Anticommutation bounds for the Kitaev model on a ring of 14

With Pauli matrices X, Y, Z on 14 sites, H is the sum of
−XᵢXⱼ on i–j = 1–14, 2–3, 4–5, 7–8, 10–11, 12–13
−2YᵢYⱼ on i–j = 1–2, 6–7, 8–9, 11–12
−ZᵢZⱼ on i–j = 3–4, 5–6, 9–10, 13–14
Bound its lowest eigenvalue E₀.

Bounds are rounded outwards (lower ones down, upper ones up). Percentages come from the printed bounds.

The 14 terms alone give E₀ ≥ −10×1 − 4×2 = −18. If strings P anticommute in pairs, (Σ cP)² = Σ c². Split H into such groups, and add up their minima:
  −X₁X₁₄ − Z₁₃Z₁₄ ≥ −√2
  −X₂X₃ − 2Y₁Y₂ ≥ −√5
  −X₄X₅ − Z₃Z₄ ≥ −√2
  −X₇X₈ − 2Y₈Y₉ ≥ −√5
  −X₁₀X₁₁ − Z₉Z₁₀ ≥ −√2
  −X₁₂X₁₃ − 2Y₁₁Y₁₂ ≥ −√5
  −2Y₆Y₇ − Z₅Z₆ ≥ −√5
So E₀ ≥ −3×√2 − 4×√5 ≥ −13.187.

Halving some terms between two groups does better:
  −X₁X₁₄ − Y₁Y₂ ≥ −√2
  −X₂X₃ − Y₁Y₂ ≥ −√2
  −X₄X₅ − Z₃Z₄ ≥ −√2
  −X₇X₈ − Y₈Y₉ ≥ −√2
  −X₁₀X₁₁ − 2Y₁₁Y₁₂ ≥ −√5
  −X₁₂X₁₃ − Z₁₃Z₁₄ ≥ −√2
  −2Y₆Y₇ − Z₅Z₆ ≥ −√5
  −Y₈Y₉ − Z₉Z₁₀ ≥ −√2
So E₀ ≥ −6×√2 − 2×√5 ≥ −12.958.

From above, take a stabilizer state with Y₁Y₂ = Y₆Y₇ = Y₈Y₉ = Y₁₁Y₁₂ = Z₃Z₄ = Z₁₃Z₁₄ = +1. The other 8 terms average 0, as each anticommutes with one of these (X₁X₁₄ with Y₁Y₂, X₂X₃ with Y₁Y₂, X₄X₅ with Z₃Z₄, X₇X₈ with Y₆Y₇, X₁₀X₁₁ with Y₁₁Y₁₂, X₁₂X₁₃ with Y₁₁Y₁₂, Z₅Z₆ with Y₆Y₇, Z₉Z₁₀ with Y₈Y₉). So E₀ ≤ −4×2 − 2×1 = −10.

A Lanczos vector on 16,384 states certifies E₀ ≤ −11.99626. Relative to that upper bound, the groups are 8.0% off and the stabilizer state 17%. A moment bound minimizes ⟨H⟩ requiring only ⟨O†O⟩ ≥ 0, for O in the span of 1 and:
  the 42 single Paulis (14 moments after symmetry): no gain over −18
  the 14 terms, knowing only which anticommute (Lovász): E₀ ≥ −12.818, 6.8% off
  the terms, with their true products (91 moments): E₀ ≥ −12.818, 6.8% off
  + all strings on a site or bond (105 moments): E₀ ≥ −12.818, 6.8% off
  + products of touching terms (168 moments, 0.1 s): E₀ ≥ −12.068, 0.60% off
  + products of any two terms (798 moments, 0.7 s): E₀ ≥ −11.99627, <0.001% off

Uncertified means of each type of term:
term | Lovász | last relaxation | a ground state
XX | 0.634 | 0.494 | 0.494
YY | 0.791 | 0.834 | 0.834
ZZ | 0.672 | 0.591 | 0.591